Three-index conditions on a few orbitals: phosphaethyne (HCP) with P–C–H at 105°, (8e, 8o)

The model geometry is linear, with these bond lengths in Å: C–P 1.54; C–H 1.08. From there the angle P–C–H is set to 105°. H is the Coulomb Hamiltonian of 8 electrons in the 8 natural orbitals of a ¹A′ CASSCF/def2-SVP solution, with 7 inner orbitals (6 a′, 1 a″) kept full. This finite model is defined by its integrals in double precision, and its lower bounds say nothing about the continuum.

Orbitals (Cs labels; main atomic weights):
1 (a′): σ(C–P, C–H); C 2s 40%, P 3p 32%
2 (a′): σ(C–P, C–H); C 2p 56%, H 1s 25%
3 (a″): π(C–P); P 3p 53%, C 2p 46%
4 (a′): in-plane π(C–P); C 2p 45%, P 3p 36%
5 (a′): in-plane π*(C–P); P 3p 57%, C 2p 31%
6 (a″): π*(C–P); C 2p 53%, P 3p 46%
7 (a′): σ*(C–P, C–H); C 2p 37%, P 3p 27%, H 1s 19%
8 (a′): σ*(C–P, C–H); H 1s 33%, C 2s 30%, C 2p 16%

The determinant Φ with occupations |22220000⟩ lies at −378.9178 hartree. E is H's lowest singlet eigenvalue, in millihartree (mEh) from there, and −E will be called the correlation energy. On which orbitals must T1 and T2′ be imposed to mend the DQG lower bound?

Energy bounds are rounded outwards (lower ones down, upper ones up). The gaps and percentages that follow come from the printed numbers.

⟨H⟩ is linear in the one- and two-electron density matrices (the moments), so its minimum under conditions that every state obeys is a lower bound, here certified in interval arithmetic. The minimizing moments are called the optimum. With annihilators a, occupations n = a†a and their total N, ⟨B†B⟩ ≥ 0 for any linear combination B of monomials aa (D), a†a† (Q) or a†a (G). For aaa (T1) or a†aa (T2), the three-electron terms cancel in ⟨B†B + BB†⟩ ≥ 0. T2′ is ⟨B†B + CC†⟩ ≥ 0, where C is of type a†aa and B adds single annihilators to it. The moments are spin-invariant, and obey the sum rules ⟨X(N − 8)⟩ = ⟨XS_z⟩ = 0 for X = 1 or a†a.

Full CI (924 ¹A′ functions) gives a state Ψ with the leading weights |22220000⟩ 0.887, |22202000⟩ 0.035, |22111100⟩ 0.024, |22020200⟩ 0.018, |21211010⟩ 0.0051, |21120110⟩ 0.0043 and occupations 1.982, 1.972, 1.921, 1.886, 0.115, 0.082, 0.024, 0.019. Ψ proves E ≤ −135.940 and is numerically exact, so a lower bound's gap to that is its own slack. DQG gives E ≥ −154.30 in 0.3 s, a gap of 18.36 mEh, or 14% of the correlation energy.

Restricted to k orbitals, T1 and T2′ are matrices with one row for each operator, or k(2k² − k + 1) spin-adapted rows. The DQG optimum, with (uncertified) occupations 1.975, 1.967, 1.906, 1.868, 0.133, 0.097, 0.030, 0.025, violates them by over 10⁻⁵ on 2 of the 28 pairs, 36 of the 56 triples and 70 of the 70 quadruples of orbitals. An eigenvalue is the least value of a condition's mean square over B with coefficients of norm 1. Each line below adds the conditions on one of the most violated sets to DQG, or on all sets of a size at once, as separate matrices.
orbitals | rows | lowest eigenvalue | E ≥ | DQG gap closed
{4,6} | 14 | −0.0048 | −154.27 | 0.2%
{4,5} | 14 | −0.00007 | −154.30 | 0%
{1,4,6} | 48 | −0.0069 | −154.14 | 0.9%
{2,4,6} | 48 | −0.0061 | −154.21 | 0.5%
{4,5,6} | 48 | −0.0057 | −154.21 | 0.5%
{1,3,4,6} | 116 | −0.0087 | −153.72 | 3.2%
{3,4,5,6} | 116 | −0.0085 | −153.78 | 2.8%
{1,2,4,6} | 116 | −0.0084 | −153.84 | 2.5%
{1,4,5,8} | 116 | −0.0080 | −153.32 | 5.3%
all pairs | 392 | – | −154.27 | 0.2%
all triples | 2688 | – | −153.62 | 3.7%
all quadruples | 8120 | – | −150.01 | 23%

Now grow the best of those quadruples, 1 [σ(C–P, C–H)], 4 [in-plane π(C–P)], 5 [in-plane π*(C–P)] and 8 [σ*(C–P, C–H)], by adding each time the orbital that exposes the lowest eigenvalue. The DQG optimum violates T1 on the set. Take B₁ = a₅↑a₄↑a₁↓ and B₂ = a₅↓a₅↑a₄↑ (braces are anticommutators).
rounded mean of | Ψ | DQG
{B₁†, B₁} = n₁↓n₄↑n₅↑ + (1−n₁↓)(1−n₄↑)(1−n₅↑) = 1 − n₁↓ − n₄↑ − n₅↑ + n₁↓n₄↑ + n₁↓n₅↑ + n₄↑n₅↑ | 0.00576 | 0.00489
{B₂†, B₂} = n₄↑n₅↑n₅↓ + (1−n₄↑)(1−n₅↑)(1−n₅↓) | 0.00309 | −0.00005
{B₁†, B₂} = [n₄↑n₅↑ − (1−n₄↑)(1−n₅↑)]a†₁↓a₅↓ = −(1 − n₄↑ − n₅↑)a†₁↓a₅↓ | −0.00023 | −0.00126
The last column's −0.00005 for B₂ is already impossible, and the cross term makes it worse. For B = B₁ + 3B₂, ⟨B†B + BB†⟩ = 0.00489 − 9×0.00005 − 6×0.00126 = −0.00312, against 0.03219 in Ψ.
The DQG optimum violates T2′ on the set. Take B₁ = a†₅↓a₄↑a₁↑, B₂ = a†₄↓a₅↑a₁↑, B₃ = a†₁↓a₈↑a₁↑ and B₄ = a†₄↓a₈↑a₁↑.
rounded mean of | Ψ | DQG
{B₁†, B₁} = n₁↑n₄↑(1−n₅↓) + (1−n₁↑)(1−n₄↑)n₅↓ = n₅↓ + n₁↑n₄↑ − n₁↑n₅↓ − n₄↑n₅↓ | 0.9214 | 0.9188
{B₂†, B₂} = n₁↑(1−n₄↓)n₅↑ + (1−n₁↑)n₄↓(1−n₅↑) | 0.0481 | 0.0547
{B₃†, B₃} = n₁↑(1−n₁↓)n₈↑ + (1−n₁↑)n₁↓(1−n₈↑) | 0.0038 | 0.0021
{B₄†, B₄} = n₁↑(1−n₄↓)n₈↑ + (1−n₁↑)n₄↓(1−n₈↑) | 0.0028 | 0.0008
{B₁†, B₂} = −[n₁↑ + (1−n₁↑)]a†₄↑a†₄↓a₅↓a₅↑ = −a†₄↑a†₄↓a₅↓a₅↑ | 0.1874 | 0.2046
{B₁†, B₃} = −[n₁↑ + (1−n₁↑)]a†₁↓a†₄↑a₈↑a₅↓ = −a†₁↓a†₄↑a₈↑a₅↓ | 0.0094 | −0.0002
{B₁†, B₄} = [n₁↑ + (1−n₁↑)]a†₄↑a†₄↓a₈↑a₅↓ = a†₄↑a†₄↓a₈↑a₅↓ | −0.0067 | −0.0090
{B₂†, B₃} = −[n₁↑ + (1−n₁↑)]a†₁↓a†₅↑a₈↑a₄↓ = −a†₁↓a†₅↑a₈↑a₄↓ | 0.0037 | 0.0034
{B₂†, B₄} = [n₁↑(1−n₄↓) − (1−n₁↑)n₄↓]a†₅↑a₈↑ = (n₁↑ − n₄↓)a†₅↑a₈↑ | −0.0009 | 0.0004
{B₃†, B₄} = −[n₁↑n₈↑ − (1−n₁↑)(1−n₈↑)]a†₄↓a₁↓ = (1 − n₁↑ − n₈↑)a†₄↓a₁↓ | −0.0002 | −0.0008
For B = B₁ − 4B₂ + 6B₃ + 8B₄, the last column gives ⟨B†B + BB†⟩ = 0.9188 + 16×0.0547 + 36×0.0021 + 64×0.0008 − 8×0.2046 − 12×0.0002 − 16×0.0090 − 48×0.0034 − 64×0.0004 − 96×0.0008 = −0.1280, against 0.3742 in Ψ. With 116 rows on {1,4,5,8} (0.5 s), E ≥ −153.32: 5.3% of the DQG gap is closed.

Adding orbital 2, 3, 6 or 7 would expose an eigenvalue of −0.0065, −0.0067, −0.0091 or −0.0056, so 6 [π*(C–P)] is next. The previous optimum violates T1 on the enlarged set. Take B₁ = a₆↓a₅↑a₄↑ and B₂ = a₆↑a₅↑a₄↓.
rounded mean of | Ψ | optimum
{B₁†, B₁} = n₄↑n₅↑n₆↓ + (1−n₄↑)(1−n₅↑)(1−n₆↓) = 1 − n₄↑ − n₅↑ − n₆↓ + n₄↑n₅↑ + n₄↑n₆↓ + n₅↑n₆↓ | 0.0069 | 0.0072
{B₂†, B₂} = n₄↓n₅↑n₆↑ + (1−n₄↓)(1−n₅↑)(1−n₆↑) | 0.0068 | 0.0010
{B₁†, B₂} = [n₅↑ + (1−n₅↑)]a†₄↑a†₆↓a₆↑a₄↓ = a†₄↑a†₆↓a₆↑a₄↓ | 0.0037 | 0.0073
In the last column the cross term's size exceeds the Cauchy–Schwarz limit √(0.0072×0.0010) = 0.0027. For B = B₁ − B₂, ⟨B†B + BB†⟩ = 0.0072 + 0.0010 − 2×0.0073 = −0.0064, against 0.0063 in Ψ.
The previous optimum violates T2′ on the enlarged set. Take B₁ = a†₄↓a₅↑a₄↑ and B₂ = a†₆↓a₆↑a₅↑.
rounded mean of | Ψ | optimum
{B₁†, B₁} = n₄↑(1−n₄↓)n₅↑ + (1−n₄↑)n₄↓(1−n₅↑) = n₄↓ − n₄↑n₄↓ + n₄↑n₅↑ − n₄↓n₅↑ | 0.0072 | 0.0071
{B₂†, B₂} = n₅↑n₆↑(1−n₆↓) + (1−n₅↑)(1−n₆↑)n₆↓ | 0.0079 | 0.0036
{B₁†, B₂} = −[n₅↑ + (1−n₅↑)]a†₄↑a†₆↓a₆↑a₄↓ = −a†₄↑a†₆↓a₆↑a₄↓ | −0.0037 | −0.0073
In the last column the cross term's size exceeds the Cauchy–Schwarz limit √(0.0071×0.0036) = 0.0051. For B = B₁ + B₂, ⟨B†B + BB†⟩ = 0.0071 + 0.0036 − 2×0.0073 = −0.0039, against 0.0077 in Ψ. With 230 rows on {1,4,5,6,8} (0.4 s), E ≥ −152.75: 8.4% of the DQG gap is closed.

Adding orbital 2, 3 or 7 would expose an eigenvalue of −0.0082, −0.012 or −0.0067, so 3 [π(C–P)] is next. The previous optimum violates T1 on the enlarged set. For B = a₆↑a₄↑a₃↑, {B†, B} = n₃↑n₄↑n₆↑ + (1−n₃↑)(1−n₄↑)(1−n₆↑) = 1 − n₃↑ − n₄↑ − n₆↑ + n₃↑n₄↑ + n₃↑n₆↑ + n₄↑n₆↑ has the mean 0.0014 in Ψ, but −0.0009 in that optimum.
The previous optimum violates T2′ on the enlarged set. Take B₁ = a†₅↓a₆↑a₄↑ and B₂ = a†₄↓a₄↑a₃↑.
rounded mean of | Ψ | optimum
{B₁†, B₁} = n₄↑(1−n₅↓)n₆↑ + (1−n₄↑)n₅↓(1−n₆↑) = n₅↓ − n₄↑n₅↓ + n₄↑n₆↑ − n₅↓n₆↑ | 0.0596 | 0.0648
{B₂†, B₂} = n₃↑n₄↑(1−n₄↓) + (1−n₃↑)(1−n₄↑)n₄↓ | 0.0070 | 0.0028
{B₁†, B₂} = −[n₄↑ + (1−n₄↑)]a†₄↓a†₆↑a₅↓a₃↑ = −a†₄↓a†₆↑a₅↓a₃↑ | 0.0144 | 0.0168
In the last column the cross term's size exceeds the Cauchy–Schwarz limit √(0.0648×0.0028) = 0.0135. For B = B₁ − 3B₂, ⟨B†B + BB†⟩ = 0.0648 + 9×0.0028 − 6×0.0168 = −0.0108, against 0.0362 in Ψ. With 402 rows on {1,3,4,5,6,8} (0.7 s), E ≥ −149.44: 26% of the DQG gap is closed.

Adding orbital 2 or 7 would expose an eigenvalue of −0.0076 or −0.0064, so 2 [σ(C–P, C–H)] is next. With 644 rows on {1,2,3,4,5,6,8} (2.3 s), E ≥ −145.24: 49% of the DQG gap is closed.

Orbital 7 [σ*(C–P, C–H)] comes last. With 968 rows on {1,2,3,4,5,6,7,8} (4.9 s), E ≥ −137.043: 94% of the DQG gap is closed, and 1.103 mEh (0.81% of the correlation energy) is left.

Leaving one orbital out loses part of the full gain, from DQG to T1 and T2′ on all orbitals:
orbital | occupation in Ψ | E ≥ | share of the full gain lost
1 [σ(C–P, C–H)] | 1.982 | −148.26 | 65%
2 [σ(C–P, C–H)] | 1.972 | −145.71 | 50%
3 [π(C–P)] | 1.921 | −143.60 | 38%
4 [in-plane π(C–P)] | 1.886 | −145.71 | 50%
5 [in-plane π*(C–P)] | 0.115 | −145.67 | 50%
6 [π*(C–P)] | 0.082 | −143.83 | 39%
7 [σ*(C–P, C–H)] | 0.024 | −145.24 | 47%
8 [σ*(C–P, C–H)] | 0.019 | −146.33 | 54%

So 7 of the 8 orbitals, with 67% of the rows, bring 53% of what all 8 gain.